Freezing one spin at a time: a lower bound for a 16-site piece of the square lattice in the Hubbard model

The sites, with one orbital each, lie on a square grid:

     1   2   3   4
 5   6   7   8   9  10  11
12  13  14          15  16

The 21 nearest-neighbour bonds are 1–2–3–4, 5–6–…–11, 12–13–14, 15–16, 1–6, 2–7, 3–8, 4–9, 5–12, 6–13, 7–14, 10–15 and 11–16. The Hamiltonian is H = −t Σ hᵢⱼ + U Σ nᵢ↑nᵢ↓, where hᵢⱼ = Σσ (c†ᵢσ cⱼσ + h.c.) hops along a bond. Here t = 1 and U = 1, so energies are in units of t.

We bound E₀, the lowest energy of this finite lattice model with 14 electrons, from below using only 16×16 matrices.

Bounds are rounded outwards (lower ones down, upper ones up), unless marked “about”. Gaps and percentages come from the printed numbers.

The one-electron levels are ±2.917, ±2.328, ±1.971, ±1.320, ±1, ±0.575, ±0.341 and 0 (twice), so 14 free electrons close a shell below a gap of 0.341. Minimizing the one-body part and the interaction separately gives about −20.90. From above, the best determinant found gives −17.744 and a matrix-product state of bond dimension 200 gives E₀ ≤ −17.868, a correlation energy of 0.124.

Every multiplet has a state with seven electrons of each spin. Write H = H↑ + H↓, where H↑ has the up spins' one-body terms and half of the interaction. The down electrons don't move in H↑ (a Falicov–Kimball model), so its minimum is found by freezing them on seven sites, raising those by 0.5, and filling the lowest seven levels. H↓ has the same minimum. There are 11,440 patterns, in 8,437 symmetry classes, and all were bounded in interval arithmetic in 0.6 s. These are the lowest eight and the highest two. A bond is cut if just one of its ends holds a frozen electron.

frozen on | equivalent patterns | bonds cut | moving electrons there | energy ≥
{2, 4, 6, 8, 11, 12, 15} | 1 | 18 | 2.04 | −9.2872
{2, 4, 6, 10, 11, 12, 15} | 1 | 14 | 2.11 | −9.2815
{2, 4, 6, 11, 12, 14, 15} | 1 | 17 | 2.08 | −9.2740
{2, 4, 8, 10, 11, 12, 15} | 1 | 13 | 2.07 | −9.2734
{4, 6, 8, 10, 11, 12, 15} | 1 | 14 | 2.08 | −9.2722
{2, 4, 6, 8, 10, 11, 15} | 1 | 15 | 2.09 | −9.2685
{2, 4, 6, 11, 12, 15, 16} | 1 | 13 | 2.16 | −9.2677
{4, 6, 10, 11, 12, 15, 16} | 1 | 9 | 2.18 | −9.2653
{3, 5, 7, 8, 9, 13, 14} | 1 | 10 | not unique | −8.8241
{1, 3, 7, 8, 9, 13, 14} | 1 | 10 | 3.07 | −8.8114

With {2, 4, 6, 8, 11, 12, 15} frozen, the filled levels are −2.715, −2.140, −1.737, −1.099, −0.923, −0.471 and −0.202, and the next is 0.281. Before rounding, the filled levels add up to the table's first energy, so E₀ ≥ 2×(−9.2872) = −18.5744. That closes 77% of the distance from −20.90 to the upper bound and leaves 570% of the correlation energy.

Nothing yet makes the frozen and the moving electrons share one density, as the two spins do at Sᶻ = 0 in any multiplet. Adding Σ wᵢ(nᵢ↑ − nᵢ↓) to H↑ and subtracting it from H↓ leaves H unchanged, and keeps the halves mirror images. A moving electron now pays wᵢ and a frozen one −wᵢ. The table gives mean densities per spin and site for the pattern above, each rounded on its own, and tuned values of w, with w₁ = 0.

equivalent sites | frozen | moving | trial state | w
1 | 0 | 0.61 | 0.44 | 0
2 | 1 | 0.33 | 0.41 | −0.01
3 | 0 | 0.58 | 0.48 | 0.02
4 | 1 | 0.29 | 0.38 | −0.03
5 | 0 | 0.61 | 0.42 | 0
6 | 1 | 0.33 | 0.42 | −0.02
7 | 0 | 0.60 | 0.45 | 0.02
8 | 1 | 0.34 | 0.40 | 0
9 | 0 | 0.52 | 0.48 | 0.02
10 | 0 | 0.46 | 0.42 | −0.01
11, 15 | 1 | 0.22 | 0.49 | −0.08
12 | 1 | 0.31 | 0.42 | −0.02
13 | 0 | 0.58 | 0.43 | 0
14 | 0 | 0.48 | 0.45 | 0.01
16 | 0 | 0.51 | 0.42 | −0.02

lowest patterns now | bonds cut | filled levels' sum ≥ | Σw over the pattern | energy ≥
{1, 3, 7, 9, 10, 11, 16} | 13 | −9.1596 | −0.05 | −9.1096
{3, 5, 7, 10, 11, 13, 16} | 15 | −9.1789 | −0.07 | −9.1089
{4, 5, 7, 8, 10, 13, 16} | 17 | −9.1470 | −0.04 | −9.1070
{1, 3, 5, 7, 10, 11, 16} | 14 | −9.1762 | −0.07 | −9.1062
{3, 5, 7, 9, 10, 11, 16} | 13 | −9.1561 | −0.05 | −9.1061
{2, 3, 6, 7, 9, 11, 12} | 15 | −9.1753 | −0.07 | −9.1053

So E₀ ≥ 2×(−9.1096) = −18.2192, and the gap shrinks by 50%, to 283% of the correlation energy. For other U and electron numbers N the same steps give:

U | N | a lowest pattern at w = 0 | bonds cut | E₀ ≥ | with tuned w | E₀ ≤ (determinant)
−4 | 14 | {1, 3, 5, 7, 9, 13, 16} | 19 | −39.713 | −39.496 | −36.409
0.5 | 14 | {2, 4, 6, 10, 11, 12, 15} | 14 | −19.674 | −19.443 | −19.321
2 | 14 | {2, 4, 6, 8, 11, 12, 15} | 18 | −16.759 | −16.356 | −14.851
4 | 14 | {1, 4, 6, 11, 12, 14, 15} | 14 | −14.139 | −13.748 | −10.694
8 | 14 | {1, 4, 5, 9, 11, 12, 15} | 11 | −11.708 | −11.077 | −7.094
16 | 14 | {1, 4, 9, 11, 14, 15, 16} | 9 | −10.020 | −9.425 | −5.689
1 | 8 | {1, 5, 8, 14} | 9 | −16.465 | −16.218 | −16.024
1 | 10 | {3, 4, 11, 15, 16} | 5 | −17.910 | −17.727 | −17.470
1 | 12 | {4, 5, 8, 11, 13, 15} | 14 | −18.642 | −18.273 | −17.896
1 | 16 | {1, 3, 5, 7, 9, 11, 13, 15} | 21 | −17.859 | −17.859 | −17.102
1 | 18 | {1, 3, 5, 7, 9, 10, 13, 14, 16} | 18 | −16.575 | −16.220 | −15.744
1 | 20 | {1, 2, 3, 6, 7, 9, 10, 12, 14, 16} | 14 | −14.642 | −14.273 | −13.896